Lower bounds from spin-reflection positivity for a 14-site piece of the square lattice in the attractive Hubbard model

The sites, with one orbital each, lie on a square grid:

 1   2       3   4   5
 6   7   8   9  10
    11  12
    13  14

The 17 nearest-neighbour bonds are 1–2, 3–4–5, 6–7–8–9–10, 11–12, 13–14, 1–6, 2–7, 3–9, 4–10, 7–11, 8–12, 11–13 and 12–14. The Hamiltonian is H = −t Σ hᵢⱼ + U Σ nᵢ↑nᵢ↓, where hᵢⱼ = Σσ (c†ᵢσ cⱼσ + h.c.) hops along a bond. Here t = 1 and U = −8, so energies are in units of t.

E(N) is the lowest energy of this finite lattice model with N electrons. We certify E(6) and its even neighbours.

Bounds are rounded outwards (lower ones down, upper ones up), unless marked ≈. Differences and percentages come from the printed numbers, and errors marked < are rounded up.

Every multiplet of 6 electrons has a state with three of each spin. Its amplitudes form a 364×364 matrix W, indexed by the up and down occupations a and b. H acts as L(W) = TW + WT + D∘W, where T is the one-body operator for three spinless fermions, ∘ multiplies entries and D(a, b) = −8a·b. So D is minus a Gram matrix.

Replacing a Hermitian W by |W| can't raise that term and changes no other, so some lowest state has W₀ ⪰ 0 (Lieb). If W ≻ 0 and L(W) ⪰ eW, then E(6) tr(W₀W) = tr(W₀L(W)) ≥ e tr(W₀W). This matrix form of Barta's bound needs only 364×364 factorizations for 132,496 amplitudes. The one-electron levels are ±2.713, ±2.174, ±1.818, ±1.108, ±0.533, ±0.316 and 0 (twice). W = 1 has L(W) = 2T − 24, so the lowest three give e ≈ 2×(−6.705) − 24 = −37.410. The best determinant found gives −26.48768 and a converged Lanczos vector −27.54802. Errors below are measured from the latter, as shares of the correlation energy between the two, 1.06034.

The matrix exp(−βT) is a number-projected BCS state, and multiplying its entries by exp(−gD), a Gutzwiller factor, keeps it positive. With tr W² = 1 and δ = 10⁻⁷ added to the diagonal, the largest e and the Rayleigh quotient bracket E(6) (a dash is below −100):

β | g = 0 | g = 0.05 | g = 0.1 | g = 0.2 | g = 0.3
0.1 | [−32.9, −25.9] | [−34.2, −25.4] | [−35.2, −25.0] | [−36.4, −24.4] | [−37.0, −24.2]
0.2 | [−29.6, −26.85] | [−31.6, −26.3] | [−33.1, −25.8] | [−35.3, −24.9] | [−36.4, −24.4]
0.3 | [−40, −26.92] | [−29.5, −26.91] | [−31.4, −26.3] | [−34.3, −25.2] | [−35.9, −24.6]
0.5 | [−89, −25.7] | [−35.1, −27.03] | [−28.8, −27.06] | [−32.5, −25.9] | [−34.9, −24.9]
1 | [–, −22.2] | [−54, −25.3] | [−33.4, −26.94] | [−30.2, −26.74] | [−33.2, −25.5]
2 | [–, −19.6] | [−66, −23.0] | [−42, −25.6] | [−33.1, −26.90] | [−32.9, −25.8]

The best lower bound here, at β = 0.5 and g = 0.1, errs by 118%, and the best upper bound, at the same point, by 46%. Lanczos vectors grown from W = 1 needn't be positive, so δ is tuned for their lower bounds.

steps | least eigenvalue of W | δ | E(6) ≥ | error | E(6) ≤ | error
4 | −0.002 | 0.03 | −29.51 | 185% | −27.050 | 47%
8 | −0.01 | 0.1 | −31.18 | 343% | −27.400 | 14%
12 | −0.01 | 0.03 | −31.93 | 413% | −27.504 | 4.2%
16 | −0.005 | 0.03 | −32.82 | 497% | −27.535 | 1.2%
24 | −0.001 | 0.003 | −30.73 | 300% | −27.54735 | 0.063%
32 | 3×10⁻⁶ | 3×10⁻⁴ | −28.40 | 80% | −27.54797 | 0.0047%
48 | 10⁻⁵ | 10⁻⁵ | −27.646 | 9.2% | −27.54802 | <0.0010%

After 140 Lanczos steps, W's eigenvalues begin 0.451, 0.283, 0.252, 0.231 and 0.204. With δ = 10⁻⁹ it proves −27.54804 ≤ E(6) ≤ −27.54802, in 1.3 s. Other sectors go the same way.

N | size of W | free electrons | E(N) ≥ | E(N) ≤ | E(N) − E(N − 2)
2 | 14 | −5.426 | −9.4412 | −9.4411 | –
4 | 91 | −9.774 | −18.5832 | −18.5831 | [−9.1421, −9.1419]
6 | 364 | −13.410 | −27.5481 | −27.5480 | [−8.9650, −8.9648]
8 | 1001 | −15.626 | −36.2283 | −36.2282 | [−8.6803, −8.6801]

So at N = 6 the next pair costs 0.2845 to 0.2849 more than the last, against 1.420 for free electrons.